Choosing N-representability conditions beyond P, Q and G: 10 electrons in 7 orbitals of methoxyamine with its C–O–N–H7 dihedral at 0°

Methoxyamine (CH₅NO, SMILES CON), turned about its O–N bond so that the dihedral C–O–N–H7 is 0° (from 123°). Bond lengths in Å: O–N 1.43; N–H8 1.02. We keep 10 electrons in 7 localized RHF/cc-pVDZ orbitals, and freeze the other 16. Filled in the mean field: 1 = σ(O–N), 2 = sp(O), 3 = σ(N–H8), 4 = sp(N), 5 = p(O). Empty: 6 = σ*(O–N), 7 = σ*(N–H8).

H = Σ h_pq E_pq + ½ Σ (pq|rs)(E_pq E_rs − δ_qr E_ps), where E_pq = a_p†a_q + b_p†b_q, and a and b annihilate up and down electrons. Our bounds are for this finite model, defined by these rounded integrals, with h_pq = h_qp, (pq|rs) = (qp|rs) = (rs|pq) and all others zero. Repulsion integrals under 15 were replaced by their mean field. All energies are in millihartree.
h11 = −5672, h22 = −5327, h33 = −4672, h44 = −4446, h55 = −5007, h66 = −4870, h77 = −3526, h12 = −286, h13 = −164, h14 = −141, h15 = −30, h16 = −243, h17 = −48, h23 = −28, h24 = −26, h26 = −201, h34 = −175, h35 = −52, h36 = 178, h37 = −645, h45 = 67, h46 = 171, h47 = −14, h57 = 78, h67 = −8
(11|11) = 761, (11|22) = 564, (11|33) = 447, (11|44) = 481, (11|55) = 597, (11|66) = 698, (11|77) = 418, (22|22) = 901, (22|33) = 284, (22|44) = 297, (22|55) = 725, (22|66) = 551, (22|77) = 270, (33|33) = 782, (33|44) = 532, (33|55) = 297, (33|66) = 490, (33|77) = 679, (44|44) = 752, (44|55) = 311, (44|66) = 537, (44|77) = 504, (55|55) = 777, (55|66) = 562, (55|77) = 283, (66|66) = 705, (66|77) = 459, (77|77) = 655
(12|12) = 38, (13|13) = 18, (14|14) = 23, (15|15) = 38, (16|16) = 203, (25|25) = 103, (26|26) = 47, (34|34) = 36, (36|36) = 28, (37|37) = 167, (46|46) = 40, (47|47) = 32, (56|56) = 26, (67|67) = 22
(11|12) = 48, (11|13) = 32, (11|14) = 19, (11|16) = 50, (11|26) = 56, (11|36) = −38, (11|37) = 99, (11|46) = −42, (11|47) = −19, (22|16) = 185, (22|26) = −16, (22|36) = −26, (22|37) = 32, (22|46) = −32, (22|57) = −26, (22|67) = −16, (33|15) = 16, (33|16) = −121, (33|17) = 24, (33|26) = 34, (33|34) = 15, (33|37) = 56, (33|46) = 21, (33|47) = 34, (44|14) = 25, (44|16) = −139, (44|26) = 38, (44|34) = 39, (44|37) = 139, (44|67) = 29, (55|12) = 24, (55|16) = 180, (55|36) = −26, (55|37) = 36, (55|46) = −32, (55|57) = −26, (66|12) = 29, (66|13) = 23, (66|26) = 45, (66|36) = −26, (66|37) = 125, (66|46) = −30, (77|16) = −111, (77|17) = 18, (77|26) = 30, (77|37) = 17, (77|47) = 26, (77|57) = 15
(12|16) = 19, (12|26) = 38, (13|36) = −21, (13|67) = −15, (14|46) = −27, (15|25) = 29, (15|56) = 28, (16|37) = −54, (17|67) = −15, (25|56) = 19, (34|37) = 16, (34|47) = 24, (36|67) = 21

How cheaply can we bound the energy E of the lowest singlet to within 0.3? The variational 2-RDM (two-electron reduced density matrix) lower bound, or bootstrap, is a semidefinite program. Its unknowns are the one- and two-body moments (expectation values), and it minimizes ⟨H⟩ under conditions that the true state meets. The moments that it finds, the minimizer, need not be those of any state. They can be taken real, and averaged over spin rotations. We start with the sum rules ⟨N⟩ = 10, ⟨E_pq N⟩ = 10⟨E_pq⟩ and ⟨S²⟩ = 0, and with ⟨O†O⟩ ≥ 0 for every O that removes two electrons (the P condition), adds two (Q) or moves one (G). At each step we try further conditions, going on to larger ones, up to a limit, if none gains much. We shortlist them by their results, and from that list keep the cheapest that meets the target, or else the cheapest that gains at least nine tenths as much as the best.

For orbital 1, say, α1 = a1†a1, β1 = b1†b1, α1′ = 1 − α1, n1 = E11, m1 = 2 − n1, S1 is its spin, and z1 and d1 project on zero and double occupation. A configuration lists the number of electrons in each orbital. The upper bound comes from a truncated configuration-interaction (CI) trial state, here multireference CISD (up to two electrons moved from 2222200 or 0222220), at −28694.498. Its main configurations, with their weights rounded down, are 2222200 97.2%, 0222220 1.4%, 2202202 0.75%, 1212211 0.18%, 2220220 0.08%, 1122220 0.05%. We build several such states with the help of full CI, which is affordable here, and pick one with a small error. Full CI also guides the search, by showing how much is left to gain. Numbers are computed in floating point unless they are called proved. Proved bounds are rounded outwards. Unproved energies and gains can be off by 1 in their last digit, as we round them so that they add up. Working uses the printed numbers, an expectation value given without working uses the unrounded moments, and a 0 may be a small number rounded.

Step 1. P, Q and G give −28696.236, which leaves a gap of 1.738. We show a few of the moments, rounded, in units of 10⁻⁴. We mostly pick ones that differ a lot from the trial state's, or that a test below depends on.
moment | meaning | trial state | minimizer
m3n6 | holes in σ(N–H8) times electrons in σ*(O–N) | 32 | 144
m3n7 | holes in σ(N–H8) times electrons in σ*(N–H8) | 332 | 370
n6n7 | electrons in σ*(O–N) times electrons in σ*(N–H8) | 25 | 158
E63² | a pair from σ(N–H8) to σ*(O–N) | −222 | −521
E71² | a pair from σ(O–N) to σ*(N–H8) | 10 | 195
E73² | a pair from σ(N–H8) to σ*(N–H8) | −1744 | −1800
E13E76 | electrons from σ(N–H8) to σ(O–N) and from σ*(O–N) to σ*(N–H8) | 102 | 168
Against the trial state, the minimizer changes the terms of H that move no electrons by +3.38. Among the others, it saves most on moving a pair from σ(N–H8) to σ*(N–H8) (−0.92), then a pair from σ(N–H8) to σ*(O–N) (−0.84), then a pair from σ(O–N) to σ*(O–N) (−0.65).
With K = n6 + n7 electrons excited, ⟨K(K − 1)⟩/⟨K⟩ would be 1 for double excitations alone. It is 1.02 in the trial state and 1.46 in the minimizer, whose excitations come in larger bunches.

Erdahl's T1 condition is ⟨O†O + OO†⟩ ≥ 0 for any sum O of products of three annihilators. The three-body terms cancel. T2 is like T1, but for products of a creator followed by two annihilators. The negative eigenvalues of the whole T1 matrix, over spin orbitals, add up to −230 in those units, with most weight on products of the orbitals 137 (12%), 377 (12%), 367 (11%) and 167 (9%). Those of T2 add up to −1830, led by 1†37 (5%), 6†37 (4%), 7†16 (4%) and 6†16 (4%).

To find the numbered tests, we scan thousands of simple inequalities at the minimizer, and pick a few that it breaks, favouring short ones with a large estimated gain.

(1) This tests the amplitude for moving two electrons from σ(N–H8) and σ*(O–N) to σ(O–N) and σ*(N–H8) with the T2 operators u = E67a3, v = E13a3 and w = E76a3, writing (u,v) for ⟨u†v + vu†⟩.
(u,u) = ⟨n7 + ½ m3n6 − ½ m3n7 − ½ n6n7 − 2 S6·S7⟩ = 207 + ½(144) − ½(370) − ½(158) − 2(−3) = 21
(v,v) = ⟨½ m1 + z3 − ½ m1m3⟩ = ½(332) + 89 − ½(102) = 204
(w,w) = ⟨n6 − ½ m3n6 + ½ m3n7 − ½ n6n7 − 2 S6·S7⟩ = 387 − ½(144) + ½(370) − ½(158) − 2(−3) = 427
(u,v) = ⟨½ E13E76⟩ = ½(168) = 84
(u,w) = ⟨E76²⟩ = 38
(v,w) = ⟨½ E31E76⟩ = ½(15) = 7.5
For O = 10u − 4v − w, (O,O) = 100(21) + 16(204) + 427 − 80(84) − 20(38) + 8(7.5) = −1629, which is impossible. The trial state gives 1977. Mixing in 1629/3606 ≈ 45% of the trial state would repair it, so alone it can close at most that much of the gap.

(2) This tests the amplitude for moving a pair from σ(O–N) to σ*(O–N) with the T1 operators u = a3a7b7, v = a3a6b6 and w = a1b1a3.
(u,u) = ⟨α3α7β7 + α3′α7′β7′⟩ = ⟨½ m3 + d7 − ½ m3n7⟩ = ½(194) + 91 − ½(370) = 3
(v,v) = ⟨α3α6β6 + α3′α6′β6′⟩ = ⟨½ m3 + d6 − ½ m3n6⟩ = ½(194) + 184 − ½(144) = 209
(w,w) = ⟨α1β1α3 + α1′β1′α3′⟩ = ⟨1 − m1 − ½ m3 + z1 + ½ m1m3⟩ = 10000 − 332 − ½(194) + 150 + ½(102) = 9772
(u,v) = ⟨a7†b7†b6a6⟩ = ⟨½ E76²⟩ = ½(38) = 19
(u,w) = ⟨a7†b7†b1a1⟩ = ⟨½ E71²⟩ = ½(195) = 97.5
(v,w) = ⟨a6†b6†b1a1⟩ = ⟨½ E61²⟩ = ½(−2404) = −1202
For O = 17u − 7v − w, (O,O) = 289(3) + 49(209) + 9772 − 238(19) − 34(97.5) + 14(−1202) = −3785, which is impossible. The trial state gives 3209. So alone it can close at most 3785/6994 ≈ 54% of the gap.

Braces limit O to some orbitals. Three sets in braces give the orbitals for each of O's three factors. Doublet or quartet limits O to that spin. We can ask that a few orbitals have a positive reduced density matrix, with only the electron numbers and spins that the other orbitals can complete. Its higher moments are new unknowns, shared with any other condition on those orbitals.
A condition's cost is its number of Lagrange multipliers: one for an equation or inequality, and r(r + 1)/2 for each spin block with r rows, which makes 3724 for P, Q and G. Its least eigenvalue is that of its matrix at the current minimizer, in the moments' units, with a row for each distinct product of operators. Its gain is the rise in the bound when we add it and solve again. A density matrix has a row for each allowed state. Higher moments are chosen to make the least eigenvalue as large as possible, even where kept conditions share them.
To search for good orbitals for a type of condition, we estimate the gains of many choices, solve with up to three of the most promising, and list the best. Other candidates may just take the orbitals of a numbered test. In all we solve with 18 conditions, and list 9.
condition | cost | least eigenvalue | gain
(1) alone | 1 | – | 0.041
(2) alone | 1 | – | 0.145
T2 on {5,7} | 39 | −0.11 | 0.000
quartet T1 on {1,2,3,4,5} | 55 | 9746 | 0.000
density matrix of {3,6,7} | 91 | −2.1 | 0.567
quartet T2 on {1,3,4,6,7}†{3,7}{6,7} | 120 | −10 | 0.331
T2 on {1,6,7}†{3}{3,6,7} | 141 | −10 | 0.119
T1 on {1,3,6,7} | 220 | −16 | 0.271
T1 on {1,3}{1,6,7}{1,2,6,7} | 396 | −15 | 0.287
We keep the density matrix of {3,6,7}, and the gap falls to 1.171.

Step 2.
moment | meaning | trial state | minimizer
m3n6 | holes in σ(N–H8) times electrons in σ*(O–N) | 32 | 74
n6n7 | electrons in σ*(O–N) times electrons in σ*(N–H8) | 25 | 88
E73² | a pair from σ(N–H8) to σ*(N–H8) | −1744 | −1783
E13E76 | electrons from σ(N–H8) to σ(O–N) and from σ*(O–N) to σ*(N–H8) | 102 | 159
E71E63 | electrons from σ(O–N) to σ*(N–H8) and from σ(N–H8) to σ*(O–N) | −360 | −159
⟨K(K − 1)⟩/⟨K⟩ is 1.22, against 1.02 in the trial state.

The negative eigenvalues of T1 add up to −97, led by 137 (13%), 167 (11%), 466 (11%) and 367 (10%). Those of T2 add up to −931, led by 6†37 (4%), 6†16 (3%), 1†16 (3%) and 1†37 (3%).

(3) This tests the amplitude for moving two electrons from σ(N–H8) and σ*(O–N) to σ(O–N) and σ*(N–H8) with the T2 operators u = E67a3, v = E13a3 and w = E67a4.
(u,u) = ⟨n7 + ½ m3n6 − ½ m3n7 − ½ n6n7 − 2 S6·S7⟩ = 204 + ½(74) − ½(357) − ½(88) − 2(−3) = 24.5
(v,v) = ⟨½ m1 + z3 − ½ m1m3⟩ = ½(329) + 83 − ½(53) = 221
(w,w) = ⟨n7 + ½ m4n6 − ½ m4n7 − ½ n6n7 − 2 S6·S7⟩ = 204 + ½(66) − ½(42) − ½(88) − 2(−3) = 178
(u,v) = ⟨½ E13E76⟩ = ½(159) = 79.5
(u,w) = ⟨−½ E43n6 + ½ E43n7⟩ = −½(2) + ½(48) = 23
(v,w) = 0
For O = 6u − 2v − w, (O,O) = 36(24.5) + 4(221) + 178 − 24(79.5) − 12(23) + 4(0) = −240, which is impossible. The trial state gives 563. So alone it can close at most 240/803 ≈ 30% of the gap.

We solve with 17 conditions, and list 8.
condition | cost | least eigenvalue | gain
(3) alone | 1 | – | 0.011
(3) with any coefficients | 6 | −6.2 | 0.011
T2 on {1,2} | 39 | 0.14 | 0.000
density matrix of {3,4,6} | 91 | −0.40 | 0.142
quartet T2 on {1,3,4,6,7}†{3,7}{6,7} | 120 | −3.3 | 0.085
quartet T1 on {1,2,3,4,5,6} | 210 | 6.9 | 0.000
quartet T2 on {1,2,4,6}†{1,6,7}{3,6,7} | 300 | −5.6 | 0.178
T1 on {3,4,7}{3,4,7}{1,4,6,7} | 379 | −7.6 | 0.113
We keep quartet T2 on {1,2,4,6}†{1,6,7}{3,6,7}, and the gap falls to 0.993.

Step 3. The unit is now 10⁻⁵.
moment | meaning | trial state | minimizer
m3n6 | holes in σ(N–H8) times electrons in σ*(O–N) | 319 | 639
m3n7 | holes in σ(N–H8) times electrons in σ*(N–H8) | 3320 | 3538
n6n7 | electrons in σ*(O–N) times electrons in σ*(N–H8) | 248 | 755
E43² | a pair from σ(N–H8) to sp(N) | 397 | 526
E73² | a pair from σ(N–H8) to σ*(N–H8) | −17444 | −17834
⟨K(K − 1)⟩/⟨K⟩ is 1.17, against 1.02 in the trial state.

The negative eigenvalues of T1 add up to −606, led by 466 (18%), 166 (12%), 377 (11%) and 337 (9%). Those of T2 add up to −6535, led by 6†37 (4%), 4†13 (4%), 3†37 (3%) and 1†46 (3%).

(4) This tests the amplitude for moving a pair from σ(N–H8) to sp(N) with the T1 operators u = a3b3a7, v = a3b6a7, w = a3a7b7 and x = a4b4a7.
(u,u) = ⟨α3β3α7 + α3′β3′α7′⟩ = ⟨½ n7 + z3 − ½ m3n7⟩ = 65
(v,v) = ⟨α3β6α7 + α3′β6′α7′⟩ = ⟨½ m3 − ¼ m3n6 − ¼ m3n7 + ¼ n6n7 − ⅓ S3·S6 + ⅓ S3·S7 − ⅓ S6·S7⟩ = 60
(w,w) = ⟨α3α7β7 + α3′α7′β7′⟩ = ⟨½ m3 + d7 − ½ m3n7⟩ = 77
(x,x) = ⟨α4β4α7 + α4′β4′α7′⟩ = ⟨½ n7 + z4 − ½ m4n7⟩ = 963
(u,v) = ⟨−b6†b3α3′ + b6†b3α7⟩ = ⟨−½ E63m3 + ⅓ E63n7 + ⅙ E73E67⟩ = −13
(u,w) = ⟨b7†b3α3′ − b7†b3α7⟩ = ⟨−½ E73n7 + ½ E73m3⟩ = −17
(u,x) = ⟨a4†b4†b3a3⟩ = ⟨½ E43²⟩ = 263
(v,w) = ⟨b7†b6α3′ − b7†b6α7⟩ = ⟨−½ E76n7 + ⅓ E76m3 − ⅙ E73E36⟩ = −9
(v,x) = ⟨a3†b6†b4a4⟩ = ⟨½ E34E64⟩ = 9
(w,x) = ⟨−a3†b7†b4a4⟩ = ⟨−½ E34E74⟩ = 14
For O = 4u + v + w − x, (O,O) = 16(65) + 60 + 77 + 963 + 8(−13) + 8(−17) − 8(263) + 2(−9) − 2(9) − 2(14) = −268, which is impossible. The trial state gives 221. So alone it can close at most 268/489 ≈ 55% of the gap.

T2′ extends T2 by letting each of its two squares add its own single annihilators, on any of the same orbitals, to O.
We solve with 24 conditions, and list 11.
condition | cost | least eigenvalue | gain
(4) alone | 1 | – | 0.008
(4) with any coefficients | 10 | −14 | 0.009
T2 on {1,2} | 39 | 2.2 | 0.000
density matrix of {3,4,6} | 91 | −4.5 | 0.135
quartet T1 on {1,2,3,4,5,6} | 210 | 69 | 0.000
T2 on {1,3,4,6}†{7}{3,4,6} | 378 | −36 | 0.048
T1 on {3,7}{1,3,4}{4,6,7} | 396 | −37 | 0.060
T2′ on {3,4,7} | 606 | −14 | 0.023
quartet T1 | 630 | 0.99 | 0.000
quartet T2 on {1,4,6,7}†{1,4,6,7}{3,4,6,7} | 820 | −52 | 0.243
T1 on {1,3,4,6,7} | 875 | −49 | 0.127
We keep quartet T2 on {1,4,6,7}†{1,4,6,7}{3,4,6,7}, and the gap falls to 0.750.

Step 4. The unit is now 10⁻⁴.
moment | meaning | trial state | minimizer
n6 | electrons in σ*(O–N) | 364 | 384
m3n6 | holes in σ(N–H8) times electrons in σ*(O–N) | 32 | 52
n6n7 | electrons in σ*(O–N) times electrons in σ*(N–H8) | 25 | 61
E61² | a pair from σ(O–N) to σ*(O–N) | −2372 | −2394
E73² | a pair from σ(N–H8) to σ*(N–H8) | −1744 | −1773
Against the trial state, the minimizer changes the terms of H that move no electrons by +2.43. Among the others, it saves most on moving a pair from σ(N–H8) to σ*(N–H8) (−0.48), then a pair from σ(O–N) to σ*(O–N) (−0.45), then an electron from σ(O–N) to sp(O) (−0.27).

The negative eigenvalues of T1 add up to −32, led by 466 (19%), 166 (17%), 377 (14%) and 566 (9%). Those of T2 add up to −416, led by 3†37 (4%), 6†37 (3%), 3†16 (3%) and 3†36 (3%).

We solve with 34 conditions, and list 12. From a long list like this one we also drop some at random, but never the best of all.
condition | cost | least eigenvalue | gain
density matrix of {3,4,6} | 91 | −0.11 | 0.037
T2′ on {3,5,7} | 606 | −1.0 | 0.006
quartet T1 | 630 | 0.14 | 0.000
quartet T2 on {3,4,6,7}†{1,4,6,7}{3,4,6,7} | 820 | −3.0 | 0.113
T1 on {3,7}{1,3,4,7}{1,4,5,6,7} | 1008 | −2.4 | 0.050
T2′ on {1,3,4,5,6,7}†{7}{3,4,5,6,7} | 2511 | −1.4 | 0.034
T1 on {1,4,6,7}{1,2,3,6,7}{2,3,4,6,7} | 2556 | −3.1 | 0.067
T2′ on {1,3,6,7} | 2928 | −3.9 | 0.058
T2 on {1,3,4,5,6,7}†{6,7}{1,3,4,5} | 5832 | −2.7 | 0.054
all of T1 | 6958 | −4.6 | 0.194
quartet T2 on {1,2,3,4,6,7}†{1,3,4,5,6,7}{2,3,4,5,6,7} | 8001 | −4.7 | 0.387
T2 on {1,2,3,4,5,6,7}†{1,3,4,7}{3,4,6,7} | 15526 | −6.9 | 0.341
We keep quartet T2 on {1,2,3,4,6,7}†{1,3,4,5,6,7}{2,3,4,5,6,7}, and the gap falls to 0.363.

Step 5. The unit is now 10⁻⁵.
moment | meaning | trial state | minimizer
m5n7 | holes in p(O) times electrons in σ*(N–H8) | 5 | 66
n6n7 | electrons in σ*(O–N) times electrons in σ*(N–H8) | 248 | 392
S6·S7 | spin correlation of σ*(O–N) and σ*(N–H8) | −15 | −31
E73² | a pair from σ(N–H8) to σ*(N–H8) | −17444 | −17633
E61E73 | electrons from σ(O–N) to σ*(O–N) and from σ(N–H8) to σ*(N–H8) | 8487 | 8702

The negative eigenvalues of T1 add up to −106, led by 166 (27%), 466 (26%), 377 (18%) and 477 (9%). Those of T2 add up to −813, led by 4†57 (6%), 3†57 (5%), 6†16 (5%) and 5†34 (5%).

We solve with 6 conditions, and list 5.
condition | cost | least eigenvalue | gain
density matrix of {3,4,6,7} | 507 | −0.76 | 0.059
quartet T1 | 630 | 0.98 | 0.000
all of T1 | 6958 | −19 | 0.052
T2 on {3,4,5,6,7} | 9150 | −10 | 0.012
T2 on {1,2,3,4,5,6,7}†{1,3,4,5,6}{1,3,4,6,7} | 34006 | −17 | 0.081
We keep T2 on {1,2,3,4,5,6,7}†{1,3,4,5,6}{1,3,4,6,7}, and the gap falls to 0.282.

These five additions cost 43218, and meet the target. Leaving out each addition in turn would lose 0.000, 0.000, 0.000, 0.043 and 0.081. So quartet T2 on {1,4,6,7}†{1,4,6,7}{3,4,6,7}, the costliest that the target can spare, could now be dropped, which would save 820 and leave a gap of 0.282. For comparison, P, Q and G would leave 0.807 with all of T1 at a cost of 6958, or 0.147 with all of T2′ at a cost of 74781.

For the conditions that we kept, the Lagrange multipliers write H as a constant plus terms with nonnegative expectation values (a sum-of-squares certificate, too long to print). Rounding them and the trial state, checking in exact arithmetic and rounding the result outwards proves −28694.781 ≤ E ≤ −28694.498.
Evaluating the certificate in the trial state shows where the remaining gap is, rounded so as to add up: 0.014 in P, 0.057 in Q, 0.078 in G, 0.001 in the density matrix of {3,6,7}, 0.048 in quartet T2 on {1,2,3,4,6,7}†{1,3,4,5,6,7}{2,3,4,5,6,7} and 0.084 in T2 on {1,2,3,4,5,6,7}†{1,3,4,5,6}{1,3,4,6,7}. The other conditions have under 0.001 each. Full CI gives −28694.633, so 0.135 of the gap is the trial state's own error.